Choosing N-representability conditions beyond P, Q and G: 8 electrons in 7 orbitals of selenoformaldehyde with its C–H3 and C–H4 bonds stretched to 1.25 Å

Selenoformaldehyde (CH₂Se, SMILES C=[Se]), with its C–H3 and C–H4 bonds stretched from 1.08 to 1.25 Å. It lies in the yz plane. Bond lengths in Å: C–Se 1.74. We keep 8 electrons in 7 localized RHF/def2-SVP orbitals, and freeze the other 34. Filled in the mean field: 1 = σ(C–H3), 2 = σ(C–H4), 3 = πx(C–Se), 4 = py(Se). Empty: 5 = πx*(C–Se), 6 = σ*(C–H3), 7 = σ*(C–H4).

H = Σ h_pq E_pq + ½ Σ (pq|rs)(E_pq E_rs − δ_qr E_ps), where E_pq = a_p†a_q + b_p†b_q, and a and b annihilate up and down electrons. Our bounds are for this finite model, defined by these rounded integrals, with h_pq = h_qp, (pq|rs) = (qp|rs) = (rs|pq) and all others zero. Repulsion integrals under 12 were replaced by their mean field. All energies are in millihartree.
h11 = −3118, h22 = −3118, h33 = −2634, h44 = −2306, h55 = −2656, h66 = −2426, h77 = −2426, h12 = −131, h14 = 46, h16 = −366, h17 = −49, h24 = −46, h26 = −49, h27 = −366, h35 = −339, h46 = 69, h47 = −69, h67 = 25
(11|11) = 653, (11|22) = 378, (11|33) = 312, (11|44) = 224, (11|55) = 382, (11|66) = 602, (11|77) = 381, (22|22) = 653, (22|33) = 312, (22|44) = 224, (22|55) = 382, (22|66) = 381, (22|77) = 602, (33|33) = 378, (33|44) = 330, (33|55) = 381, (33|66) = 308, (33|77) = 308, (44|44) = 421, (44|55) = 307, (44|66) = 225, (44|77) = 225, (55|55) = 432, (55|66) = 378, (55|77) = 378, (66|66) = 606, (66|77) = 383, (77|77) = 606
(12|12) = 14, (13|13) = 13, (15|15) = 26, (16|16) = 155, (17|17) = 19, (23|23) = 13, (25|25) = 26, (26|26) = 19, (27|27) = 155, (34|34) = 15, (35|35) = 115, (56|56) = 19, (57|57) = 19, (67|67) = 19
(11|12) = 17, (11|16) = 14, (11|26) = 31, (11|27) = 94, (11|35) = 120, (11|46) = −33, (11|47) = 18, (22|12) = 17, (22|16) = 94, (22|17) = 31, (22|27) = 14, (22|35) = 120, (22|46) = −18, (22|47) = 33, (33|16) = 61, (33|27) = 61, (33|35) = 12, (33|67) = −16, (44|16) = 28, (44|27) = 28, (44|35) = −58, (44|46) = 20, (44|47) = −20, (44|67) = −16, (55|12) = 12, (55|16) = 93, (55|27) = 93, (55|35) = 68, (55|67) = −13, (66|26) = 25, (66|27) = 98, (66|35) = 115, (66|46) = −35, (66|47) = 17, (77|16) = 98, (77|17) = 25, (77|35) = 115, (77|46) = −17, (77|47) = 35
(12|16) = 14, (12|17) = 13, (12|26) = 13, (12|27) = 14, (13|15) = 18, (13|56) = 13, (14|16) = −13, (15|25) = 14, (15|36) = 12, (15|56) = 20, (16|27) = 42, (16|35) = 43, (17|67) = 15, (23|25) = 18, (23|57) = 13, (24|27) = 13, (25|37) = 12, (25|57) = 20, (26|67) = 15, (27|35) = 43, (35|46) = −18, (35|47) = 18, (36|56) = 12, (37|57) = 12

How cheaply can we bound the energy E of the lowest singlet to within 2? The variational 2-RDM (two-electron reduced density matrix) lower bound, or bootstrap, is a semidefinite program. Its unknowns are the one- and two-body moments (expectation values), and it minimizes ⟨H⟩ under conditions that the true state meets. The moments that it finds, the minimizer, need not be those of any state. They can be taken real, and averaged over spin rotations and the changes of orbitals' signs that leave H unchanged. We start with the sum rules ⟨N⟩ = 8, ⟨E_pq N⟩ = 8⟨E_pq⟩ and ⟨S²⟩ = 0, and with ⟨O†O⟩ ≥ 0 for every O that removes two electrons (the P condition), adds two (Q) or moves one (G). At each step we try further conditions, going on to larger ones, up to a limit, if none gains much. We shortlist them by their results, and from that list keep the cheapest that meets the target, or else the cheapest that gains at least three quarters as much as the best.

For orbital 1, say, α1 = a1†a1, β1 = b1†b1, α1′ = 1 − α1, n1 = E11, m1 = 2 − n1, S1 is its spin, and z1, s1 and d1 project on zero, single and double occupation. A configuration lists the number of electrons in each orbital. The upper bound comes from a truncated configuration-interaction (CI) trial state, here multireference CISD (up to two electrons moved from 2222000 or 2202200), at −13311.70. Its main configurations, with their weights rounded down, are 2222000 91.3%, 2202200 4.9%, 0222020 1.0%, 2022002 1.0%, 1212110 0.31%, 2112101 0.31%. We build several such states with the help of full CI, which is affordable here, and pick one with a small error. Full CI also guides the search, by showing how much is left to gain. Numbers are computed in floating point unless they are called proved. Proved bounds are rounded outwards. Unproved energies and gains can be off by 1 in their last digit, as we round them so that they add up. Working uses the printed numbers, an expectation value given without working uses the unrounded moments, and a 0 may be a small number rounded.

Step 1. P, Q and G give −13321.87, which leaves a gap of 10.17. We show a few of the moments, rounded, in units of 10⁻⁴. We mostly pick ones that differ a lot from the trial state's, or that a test below depends on.
moment | meaning | trial state | minimizer
z1 | σ(C–H3) empty | 118 | 165
m1m2 | holes in σ(C–H3) times holes in σ(C–H4) | 19 | 189
m1n7 | holes in σ(C–H3) times electrons in σ*(C–H4) | 19 | 182
n6n7 | electrons in σ*(C–H3) times electrons in σ*(C–H4) | 13 | 184
E61² | a pair from σ(C–H3) to σ*(C–H3) | −2109 | −2399
E72² | a pair from σ(C–H4) to σ*(C–H4) | −2109 | −2399
E31E65 | electrons from σ(C–H3) to πx(C–Se) and from πx*(C–Se) to σ*(C–H3) | −364 | −547
Against the trial state, the minimizer changes the terms of H that move no electrons by +13.5. Among the others, it saves most on moving a pair from σ(C–H3) to σ*(C–H3) (−4.5), then a pair from σ(C–H4) to σ*(C–H4) (−4.5), then two electrons from σ(C–H3) and σ(C–H4) to πx*(C–Se) (−1.7).
With K = n5 + n6 + n7 electrons excited, ⟨K(K − 1)⟩/⟨K⟩ would be 1 for double excitations alone. It is 1.06 in the trial state and 1.60 in the minimizer, whose excitations come in larger bunches.

Erdahl's T1 condition is ⟨O†O + OO†⟩ ≥ 0 for any sum O of products of three annihilators. The three-body terms cancel. T2 is like T1, but for products of a creator followed by two annihilators. The negative eigenvalues of the whole T1 matrix, over spin orbitals, add up to −2279 in those units, with most weight on products of the orbitals 156 (7%), 257 (7%), 136 (6%) and 237 (6%). Those of T2 add up to −12791, led by 5†16 (3%), 5†27 (3%), 3†16 (3%) and 3†27 (3%).

To find the numbered tests, we scan thousands of simple inequalities at the minimizer, and pick a few that it breaks, favouring short ones with a large estimated gain. For contrast, we sometimes add one that it meets.

(1) This tests the amplitude for moving two electrons from σ(C–H3) and πx*(C–Se) to πx(C–Se) and σ*(C–H3) with the T2 operators u = b1†a1a6, v = b2†a3a5 and w = b3†a1a5, writing (u,v) for ⟨u†v + vu†⟩.
(u,u) = ⟨α1β1′α6 + α1′β1α6′⟩ = ⟨½ m1 − z1 + ⅔ S1·S6⟩ = ½(359) − 165 + ⅔(−10) ≈ 7.8
(v,v) = ⟨β2′α3α5 + β2α3′α5′⟩ = ⟨½ m3 − ¼ m2m3 + ¼ m2n5 − ¼ m3n5 + ⅓ S2·S3 + ⅓ S2·S5 + ⅓ S3·S5⟩ = ½(1232) − ¼(189) + ¼(250) − ¼(2385) + ⅓(−26) + ⅓(9) + ⅓(−48) ≈ 13.3
(w,w) = ⟨α1β3′α5 + α1′β3α5′⟩ = ⟨½ m1 − ¼ m1m3 − ¼ m1n5 + ¼ m3n5 + ⅓ S1·S3 + ⅓ S1·S5 + ⅓ S3·S5⟩ = ½(359) − ¼(189) − ¼(250) + ¼(2385) + ⅓(−26) + ⅓(9) + ⅓(−48) ≈ 644
(u,v) = 0
(u,w) = ⟨−a6†b3†b1a5⟩ = ⟨−⅓ E31E65 − ⅙ E61E35⟩ = −⅓(−547) − ⅙(277) ≈ 136
(v,w) = ⟨−a3†b3†b2a1⟩ = ⟨−½ E31E32⟩ = −½(214) = −107
For O = 4u − 2v − w, (O,O) = 16(7.8) + 4(13.3) + 644 − 16(0) − 8(136) + 4(−107) = −694, which is impossible. The trial state gives 172. Mixing in 694/866 ≈ 80% of the trial state would repair it, so alone it can close at most that much of the gap.

Braces limit O to some orbitals. Three sets in braces give the orbitals for each of O's three factors. Doublet or quartet limits O to that spin. We can ask that a few orbitals have a positive reduced density matrix, with only the electron numbers and spins that the other orbitals can complete. Its higher moments are new unknowns, shared with any other condition on those orbitals.
A condition's cost is its number of Lagrange multipliers: one for an equation or inequality, and r(r + 1)/2 for each spin block with r rows, which makes 3724 for P, Q and G. Its least eigenvalue is that of its matrix at the current minimizer, in the moments' units, with a row for each distinct product of operators. Its gain is the rise in the bound when we add it and solve again. A density matrix has a row for each allowed state. Higher moments are chosen to make the least eigenvalue as large as possible, even where kept conditions share them.
To search for good orbitals for a type of condition, we estimate the gains of many choices, solve with up to three of the most promising, and list the best. Other candidates may just take the orbitals of a numbered test. In all we solve with 17 conditions, and list 7.
condition | cost | least eigenvalue | gain
(1) alone | 1 | – | 0.83
(1) with any coefficients | 6 | −35 | 0.84
density matrix of {1,2,7} | 105 | −3.1 | 0.93
T1 on {1,2,6,7} | 220 | −44 | 1.29
doublet T2 on {1,6}†{3,5}{1,2,6} | 300 | −56 | 0.93
T1 on {1,2}{6,7}{1,2,4,6,7} | 336 | −44 | 2.05
T2 on {1,2,7}†{1,2}{6,7} | 378 | −37 | 0.94
We keep T1 on {1,2}{6,7}{1,2,4,6,7}, and the gap falls to 8.12.

Step 2.
moment | meaning | trial state | minimizer
z2 | σ(C–H4) empty | 118 | 156
n5n6 | electrons in πx*(C–Se) times electrons in σ*(C–H3) | 71 | 238
n5n7 | electrons in πx*(C–Se) times electrons in σ*(C–H4) | 71 | 238
E61² | a pair from σ(C–H3) to σ*(C–H3) | −2109 | −2357
E32E75 | electrons from σ(C–H4) to πx(C–Se) and from πx*(C–Se) to σ*(C–H4) | −364 | −512
⟨K(K − 1)⟩/⟨K⟩ is 1.54, against 1.06 in the trial state.

The negative eigenvalues of T1 add up to −1533, led by 156 (8%), 257 (8%), 136 (7%) and 237 (7%). Those of T2 add up to −8673, led by 5†35 (4%), 3†16 (3%), 3†27 (3%) and 5†16 (3%).

(2) This tests the amplitude for moving two electrons from σ(C–H4) and πx*(C–Se) to πx(C–Se) and σ*(C–H4) with the T2 operators u = b2†a2a7, v = b2†a3a5 and w = b3†a2a5.
(u,u) = ⟨α2β2′α7 + α2′β2α7′⟩ = ⟨½ m2 − z2 + ⅔ S2·S7⟩ = 4
(v,v) = ⟨β2′α3α5 + β2α3′α5′⟩ = ⟨½ m3 − ¼ m2m3 + ¼ m2n5 − ¼ m3n5 + ⅓ S2·S3 + ⅓ S2·S5 + ⅓ S3·S5⟩ = 22
(w,w) = ⟨α2β3′α5 + α2′β3α5′⟩ = ⟨½ m2 − ¼ m2m3 − ¼ m2n5 + ¼ m3n5 + ⅓ S2·S3 + ⅓ S2·S5 + ⅓ S3·S5⟩ = 636
(u,v) = ⟨a2†a7†a5a3⟩ = ⟨⅙ E23E75 − ⅙ E73E25⟩ = 3
(u,w) = ⟨−a7†b3†b2a5⟩ = ⟨−⅓ E32E75 − ⅙ E72E35⟩ = 121
(v,w) = ⟨−a3†b3†b2a2⟩ = ⟨−½ E32²⟩ = −33
For O = 5u − v − w, (O,O) = 25(4) + 22 + 636 − 10(3) − 10(121) + 2(−33) = −548, which is impossible. The trial state gives 198. So alone it can close at most 548/746 ≈ 73% of the gap.

Occupation probabilities are only the diagonal of a density matrix: each pattern of up and down electrons on the orbitals gets a nonnegative probability.
We solve with 26 conditions, and list 10.
condition | cost | least eigenvalue | gain
(2) alone | 1 | – | 0.34
occupation probabilities of {1,2,3} | 36 | 0.02 | 0.00
T1 on {2,3,7} | 37 | −3.2 | 0.01
doublet T2 on {1,4,6}†{6}{3,5} | 78 | −45 | 0.23
density matrix of {2,5,7} | 105 | −1.6 | 0.22
T2 on {1,6}†{1,6}{3,5} | 172 | −55 | 0.68
T1 on {1,6}{1,3,5}{2,5,6} | 396 | −45 | 0.86
T2 on {1,2,3,5}†{2,7}{2,5,7} | 606 | −54 | 0.91
T1 on {1,3,6}{1,2,5,6}{1,2,5,6} | 650 | −49 | 1.18
T1 on {1,2,3,5,6} | 875 | −49 | 1.26
We keep T1 on {1,3,6}{1,2,5,6}{1,2,5,6}, and the gap falls to 6.94.

Step 3.
moment | meaning | trial state | minimizer
m4 | holes in py(Se) | 18 | 117
z2 | σ(C–H4) empty | 118 | 158
m2n5 | holes in σ(C–H4) times electrons in πx*(C–Se) | 77 | 287
m2n7 | holes in σ(C–H4) times electrons in σ*(C–H4) | 512 | 658
E72² | a pair from σ(C–H4) to σ*(C–H4) | −2109 | −2367
⟨K(K − 1)⟩/⟨K⟩ is 1.49, against 1.06 in the trial state.

The negative eigenvalues of T1 add up to −1061, led by 257 (13%), 237 (11%), 136 (7%) and 357 (6%). Those of T2 add up to −6578, led by 3†27 (4%), 5†35 (4%), 3†35 (4%) and 5†27 (4%).

(3) This tests the amplitude for moving two electrons from σ(C–H4) and πx*(C–Se) to πx(C–Se) and σ*(C–H4) with the T2 operators u = b2†a2a7, v = b3†a2a5 and w = b5†a2a3.
(u,u) = ⟨α2β2′α7 + α2′β2α7′⟩ = ⟨½ m2 − z2 + ⅔ S2·S7⟩ = 8
(v,v) = ⟨α2β3′α5 + α2′β3α5′⟩ = ⟨½ m2 − ¼ m2m3 − ¼ m2n5 + ¼ m3n5 + ⅓ S2·S3 + ⅓ S2·S5 + ⅓ S3·S5⟩ = 617
(w,w) = ⟨α2α3β5′ + α2′α3′β5⟩ = ⟨1 − ½ m2 − ½ m3 − ½ n5 + ¼ m2m3 + ¼ m2n5 + ¼ m3n5 + ⅓ S2·S3 + ⅓ S2·S5 + ⅓ S3·S5⟩ = 9250
(u,v) = ⟨−a7†b3†b2a5⟩ = ⟨−⅓ E32E75 − ⅙ E72E35⟩ = 123
(u,w) = ⟨−a7†b5†b2a3⟩ = ⟨−⅓ E52E73 − ⅙ E72E53⟩ = 358
(v,w) = ⟨−a5†b5†b3a3⟩ = ⟨−½ E53²⟩ = 2217
For O = 20u − 7v + w, (O,O) = 400(8) + 49(617) + 9250 − 280(123) + 40(358) − 14(2217) = −8475, which is impossible. The trial state gives 2891.

(4) An odd number of electrons in σ(C–H4), py(Se) and σ*(C–H4) leaves a net spin. With Y = m2 − m4 − n7 + 1 and T = S2 + S4 + S7, Y + 2Tz is odd, so its square is at least 1, and averaging over rotations gives 3Y² + 4T² ≥ 3.
⟨Y²⟩ = ⟨1 + 3 m2 − m4 − n7 + 2 z2 + 2 z4 + 2 d7 − 2 m2m4 − 2 m2n7 + 2 m4n7⟩ = 10000 + 3(354) − 117 − 362 + 2(158) + 2(6) + 2(158) − 2(69) − 2(658) + 2(57) = 9887
⟨T²⟩ = ⟨¾ s2 + ¾ s4 + ¾ s7 + 2 S2·S4 + 2 S2·S7 + 2 S4·S7⟩ = ¾(38) + ¾(105) + ¾(47) + 2(−8) + 2(−16) + 2(−30) = 34.5
⟨3Y² + 4T² − 3⟩ = 3(9887) + 4(34.5) − 30000 = −201, which is impossible. The trial state gives 259.

We solve with 17 conditions, and list 9.
condition | cost | least eigenvalue | gain
(3) with any coefficients | 6 | −19 | 0.32
density matrix of {2,4,7} | 105 | −0.84 | 0.12
density matrix of {2,5,7} | 105 | −1.6 | 0.36
T2 on {3,5}†{2,7}{2,4,7} | 157 | −35 | 0.70
T1 on {2,3,5,7} | 220 | −43 | 1.00
doublet T2 on {2,4,7}†{3,5}{2,4,7} | 666 | −56 | 1.21
T1 on {1,2,3,5,6} | 875 | −7.4 | 0.08
density matrix of {2,3,5,7} | 902 | −1.3 | 1.41
T1 on {2,7}{2,4,7}{1,3,4,5,6,7} | 911 | −47 | 1.33
The last addition has raised the gain of the density matrix of {2,5,7} from 0.22 to 0.36. We keep doublet T2 on {2,4,7}†{3,5}{2,4,7}, and the gap falls to 5.73.

Step 4.
moment | meaning | trial state | minimizer
m4 | holes in py(Se) | 18 | 126
m2m3 | holes in σ(C–H4) times holes in πx(C–Se) | 63 | 204
m2n5 | holes in σ(C–H4) times electrons in πx*(C–Se) | 77 | 338
m2n7 | holes in σ(C–H4) times electrons in σ*(C–H4) | 512 | 607
E72² | a pair from σ(C–H4) to σ*(C–H4) | −2109 | −2249
Against the trial state, the minimizer changes the terms of H that move no electrons by +10.4. Among the others, it saves most on moving a pair from σ(C–H4) to σ*(C–H4) (−2.2), then a pair from σ(C–H3) to σ*(C–H3) (−2.1), then two electrons from πx(C–Se) and py(Se) to πx*(C–Se) and σ*(C–H3) (−2.0).
⟨K(K − 1)⟩/⟨K⟩ is 1.56, against 1.06 in the trial state.

The negative eigenvalues of T1 add up to −1087, led by 136 (11%), 257 (8%), 237 (7%) and 267 (5%). Those of T2 add up to −6271, led by 3†27 (4%), 5†16 (3%), 3†16 (3%) and 5†27 (3%).

(5) The spin of σ*(C–H3) can't pair fully with py(Se) and πx*(C–Se) at once. They have spin j ≤ 1, and its product with a spin ½ is at least −(j + 1)/2. So S6·(S4 + S5) ≥ −s6.
⟨s6 + S4·S6 + S5·S6⟩ = 78 + (−30) + (−36) = 12, so it holds. The trial state gives 26.7.

(6) This tests the amplitude for moving two electrons from σ(C–H3) and σ(C–H4) to πx(C–Se) with the T2 operators u = b3†a2a7, v = b7†a5a7, w = b1†a3a7 and x = b3†a2a6.
(u,u) = ⟨α2β3′α7 + α2′β3α7′⟩ = ⟨½ m2 − ¼ m2m3 − ¼ m2n7 + ¼ m3n7 + ⅓ S2·S3 + ⅓ S2·S7 + ⅓ S3·S7⟩ = 7
(v,v) = ⟨α5α7β7′ + α5′α7′β7⟩ = ⟨½ n7 − d7 + ⅔ S5·S7⟩ = 13
(w,w) = ⟨β1′α3α7 + β1α3′α7′⟩ = ⟨½ m3 − ¼ m1m3 + ¼ m1n7 − ¼ m3n7 + ⅓ S1·S3 + ⅓ S1·S7 + ⅓ S3·S7⟩ = 507
(x,x) = ⟨α2β3′α6 + α2′β3α6′⟩ = ⟨½ m2 − ¼ m2m3 − ¼ m2n6 + ¼ m3n6 + ⅓ S2·S3 + ⅓ S2·S6 + ⅓ S3·S6⟩ = 142
(u,v) = ⟨−a2†b7†b3a5⟩ = ⟨−⅙ E23E75 − ⅓ E73E25⟩ = 16
(u,w) = ⟨−a3†b3†b1a2⟩ = ⟨−½ E31E32⟩ = −80
(u,x) = ⟨−a7†a6α2′ + a7†a6β3′⟩ = ⟨−⅙ E76m2 + ⅓ E76m3 − ⅙ E72E26 − ⅙ E73E36⟩ = −37
(v,w) = ⟨−a3†b7†b1a5⟩ = ⟨−⅙ E31E75 − ⅓ E71E35⟩ = 5
(v,x) = 0
(w,x) = 0
For O = 6u − 3v + w + x, (O,O) = 36(7) + 9(13) + 507 + 142 − 36(16) + 12(−80) + 12(−37) − 6(5) − 6(0) + 2(0) = −992, which is impossible. The trial state gives 638.

T2′ extends T2 by letting each of its two squares add its own single annihilators, on any of the same orbitals, to O.
We solve with 26 conditions, and list 12.
condition | cost | least eigenvalue | gain
(6) with any coefficients | 10 | −21 | 0.09
occupation probabilities of {1,2,3} | 36 | 0.43 | 0.00
T2 on {1,2,3}†{7}{2,3,4} | 216 | −15 | 0.11
T1 on {1,2,6,7} | 220 | −7.7 | 0.14
T1 on {1,2,4,6,7} | 875 | −28 | 0.69
density matrix of {1,2,6,7} | 902 | −0.61 | 1.12
density matrix of {2,3,5,7} | 902 | −0.82 | 0.37
T1 on {2,3,5}{3,6,7}{1,2,3,5} | 981 | −31 | 0.30
doublet T2 on {1,2,3,5}†{2,7}{2,4,5} | 990 | −15 | 0.14
density matrices of {1,2,5,6} and {1,2,6,7} | 1804 | −0.85 | 1.62
T2′ on {1,2,3}†{6,7}{1,2,3,4} | 2130 | −37 | 0.51
T1 on {1,3,5,6,7}{2,3,5,6,7}{2,3,5,6,7} | 2355 | −35 | 0.76
We keep the density matrices of {1,2,5,6} and {1,2,6,7}, and the gap falls to 4.11.

Step 5.
moment | meaning | trial state | minimizer
m4 | holes in py(Se) | 18 | 100
m2n7 | holes in σ(C–H4) times electrons in σ*(C–H4) | 512 | 593
m3n5 | holes in πx(C–Se) times electrons in πx*(C–Se) | 2162 | 2239
n5n7 | electrons in πx*(C–Se) times electrons in σ*(C–H4) | 71 | 212
E61² | a pair from σ(C–H3) to σ*(C–H3) | −2109 | −2223
⟨K(K − 1)⟩/⟨K⟩ is 1.28, against 1.06 in the trial state.

The negative eigenvalues of T1 add up to −575, led by 136 (10%), 237 (7%), 156 (7%) and 257 (6%). Those of T2 add up to −3270, led by 5†27 (5%), 3†35 (5%), 3†27 (5%) and 2†35 (3%).

(7) X = n5 − m3, the electrons in πx(C–Se) and πx*(C–Se) less 2, takes integer values, so X² ≥ X.
⟨X⟩ = ⟨n5 − m3⟩ = 1254 − 1154 = 100
⟨X²⟩ = ⟨m3 + n5 + 2 z3 + 2 d5 − 2 m3n5⟩ = 1154 + 1254 + 2(515) + 2(559) − 2(2239) = 78
⟨½X(X − 1)⟩ = ½(78) − ½(100) = −11, which is impossible. The trial state gives 7.7.

(8) This tests the amplitude for moving two electrons from σ(C–H4) and σ*(C–H4) to πx*(C–Se) with the T2 operators u = b5†a2a7, v = b7†a5a7, w = b7†a3a7 and x = b3†a2a4.
(u,u) = ⟨α2β5′α7 + α2′β5α7′⟩ = ⟨½ n7 + ¼ m2n5 − ¼ m2n7 − ¼ n5n7 + ⅓ S2·S5 + ⅓ S2·S7 + ⅓ S5·S7⟩ = 10
(v,v) = ⟨α5α7β7′ + α5′α7′β7⟩ = ⟨½ n7 − d7 + ⅔ S5·S7⟩ = 16
(w,w) = ⟨α3α7β7′ + α3′α7′β7⟩ = ⟨½ n7 − d7 + ⅔ S3·S7⟩ = 40
(x,x) = ⟨α2β3′α4 + α2′β3α4′⟩ = ⟨½ m3 − ¼ m2m3 + ¼ m2m4 − ¼ m3m4 + ⅓ S2·S3 + ⅓ S2·S4 + ⅓ S3·S4⟩ = 527
(u,v) = ⟨−a5†b5†b7a2⟩ = ⟨−½ E52E57⟩ = 15
(u,w) = ⟨−a2†b7†b5a3⟩ = ⟨−⅓ E23E75 − ⅙ E73E25⟩ = 11
(u,x) = ⟨−a7†b3†b5a4⟩ = ⟨−⅙ E34E75 − ⅓ E74E35⟩ = −58
(v,w) = ⟨a5†a3α7 − a5†a3β7⟩ = ⟨−⅙ E53n7 − ⅓ E73E57⟩ = −5
(v,x) = 0
(w,x) = 0
For O = 9u − 6v − 3w + x, (O,O) = 81(10) + 36(16) + 9(40) + 527 − 108(15) − 54(11) + 18(−58) + 36(−5) − 12(0) − 6(0) = −1165, which is impossible. The trial state gives 1038.

We solve with 22 conditions, and list 12. From a long list like this one we also drop some at random, but never the best of all.
condition | cost | least eigenvalue | gain
(8) with any coefficients | 10 | −8.7 | 0.05
density matrix of {3,5} | 15 | −1.4 | 0.05
doublet T2 on {2,5,7}†{2,7}{3,5,7} | 561 | −14 | 0.09
T2 on {3,5,7}†{4,7}{2,3,5} | 837 | −13 | 0.11
density matrix of {1,2,6,7} | 902 | 0 | 0.00
density matrix of {2,3,5,7} | 902 | −0.75 | 0.50
T1 on {1,2,3,5,6,7} | 2695 | −26 | 0.43
T2′ on {2,3,5,7} | 2928 | −41 | 0.21
T2 on {1,2,3,4,5,6,7}†{2,3,5}{2,5,7} | 5754 | −29 | 0.37
all of T1 | 6958 | −29 | 1.20
T2′ on {1,2,3,5,7} | 10455 | −49 | 0.44
quartet T2 | 10878 | −29 | 1.38
The last addition has cut the gain of the density matrix of {1,2,6,7} from 1.12 to 0.00. We keep all of T1, and the gap falls to 2.91.

Step 6.
moment | meaning | trial state | minimizer
m4 | holes in py(Se) | 18 | 65
n5 | electrons in πx*(C–Se) | 1147 | 1225
m4n5 | holes in py(Se) times electrons in πx*(C–Se) | 18 | 90
E61² | a pair from σ(C–H3) to σ*(C–H3) | −2109 | −2211
E72² | a pair from σ(C–H4) to σ*(C–H4) | −2109 | −2209

The negative eigenvalues of T2 add up to −804, led by 3†35 (11%), 5†35 (7%), 1†35 (3%) and 5†27 (3%).

We solve with 8 conditions, and list 6.
condition | cost | least eigenvalue | gain
occupation probabilities of {1,2,3} | 36 | 0.39 | 0.00
T2 on {1,2,3,5}†{2,3,5}{2,5,6,7} | 3906 | −2.5 | 0.02
quartet T2 | 10878 | −8.2 | 0.43
doublet T2 on {1,2,3,5,6,7}†{1,3,5,7}{2,3,5,6} | 14196 | −9.7 | 0.09
T2′ on {1,2,3,5,6,7} | 30201 | −17 | 0.68
T2 on {1,2,3,5,6,7}†{1,2,3,5,7}{2,3,4,5,6} | 36936 | −24 | 0.80
We keep T2′ on {1,2,3,5,6,7}, and the gap falls to 2.23.

Step 7.
moment | meaning | trial state | minimizer
m4 | holes in py(Se) | 18 | 62
n5 | electrons in πx*(C–Se) | 1147 | 1221
S4·S5 | spin correlation of py(Se) and πx*(C–Se) | −2 | −19
E61² | a pair from σ(C–H3) to σ*(C–H3) | −2109 | −2205
E72² | a pair from σ(C–H4) to σ*(C–H4) | −2109 | −2204
Against the trial state, the minimizer changes the terms of H that move no electrons by +5.51. Among the others, it saves most on moving a pair from σ(C–H3) to σ*(C–H3) (−1.49), then a pair from σ(C–H4) to σ*(C–H4) (−1.48), then two electrons from σ(C–H3) and πx(C–Se) to πx*(C–Se) and σ*(C–H3) (−0.77).

The negative eigenvalues of T2 add up to −261, led by 3†35 (21%), 5†35 (12%), 1†35 (3%) and 2†35 (3%).

We solve with 8 conditions, and list 4.
condition | cost | least eigenvalue | gain
occupation probabilities of {1,2,3} | 36 | 0.37 | 0.00
density matrix of {1,2,3,5} | 902 | −0.09 | 0.05
T2 on {1,2,3,4,5,6,7}†{3,5}{3,4,5,6,7} | 7553 | −21 | 0.28
T2 on {1,2,3,5,6,7}†{1,2,3,5,7}{2,3,4,5,6} | 36936 | −17 | 0.47
We keep T2 on {1,2,3,4,5,6,7}†{3,5}{3,4,5,6,7}, and the gap falls to 1.95.

These seven additions cost 48168, and meet the target. Leaving out each addition in turn would lose 0.00, 0.00, 0.00, 0.05, 0.26, 0.65 and 0.28. For comparison, P, Q and G would leave 3.46 with all of T1 at a cost of 6958, or 1.31 with all of T2′ at a cost of 74781.

For the conditions that we kept, the Lagrange multipliers write H as a constant plus terms with nonnegative expectation values (a sum-of-squares certificate, too long to print). Rounding them and the trial state, checking in exact arithmetic and rounding the result outwards proves −13313.66 ≤ E ≤ −13311.69.
Evaluating the certificate in the trial state shows where the remaining gap is, rounded so as to add up: 0.12 in P, 0.06 in Q, 0.70 in G, 0.06 in the density matrices of {1,2,5,6} and {1,2,6,7}, 0.17 in all of T1, 0.65 in T2′ on {1,2,3,5,6,7} and 0.19 in T2 on {1,2,3,4,5,6,7}†{3,5}{3,4,5,6,7}. The other conditions have under 0.01 each. Full CI gives −13312.84, so 1.14 of the gap is the trial state's own error.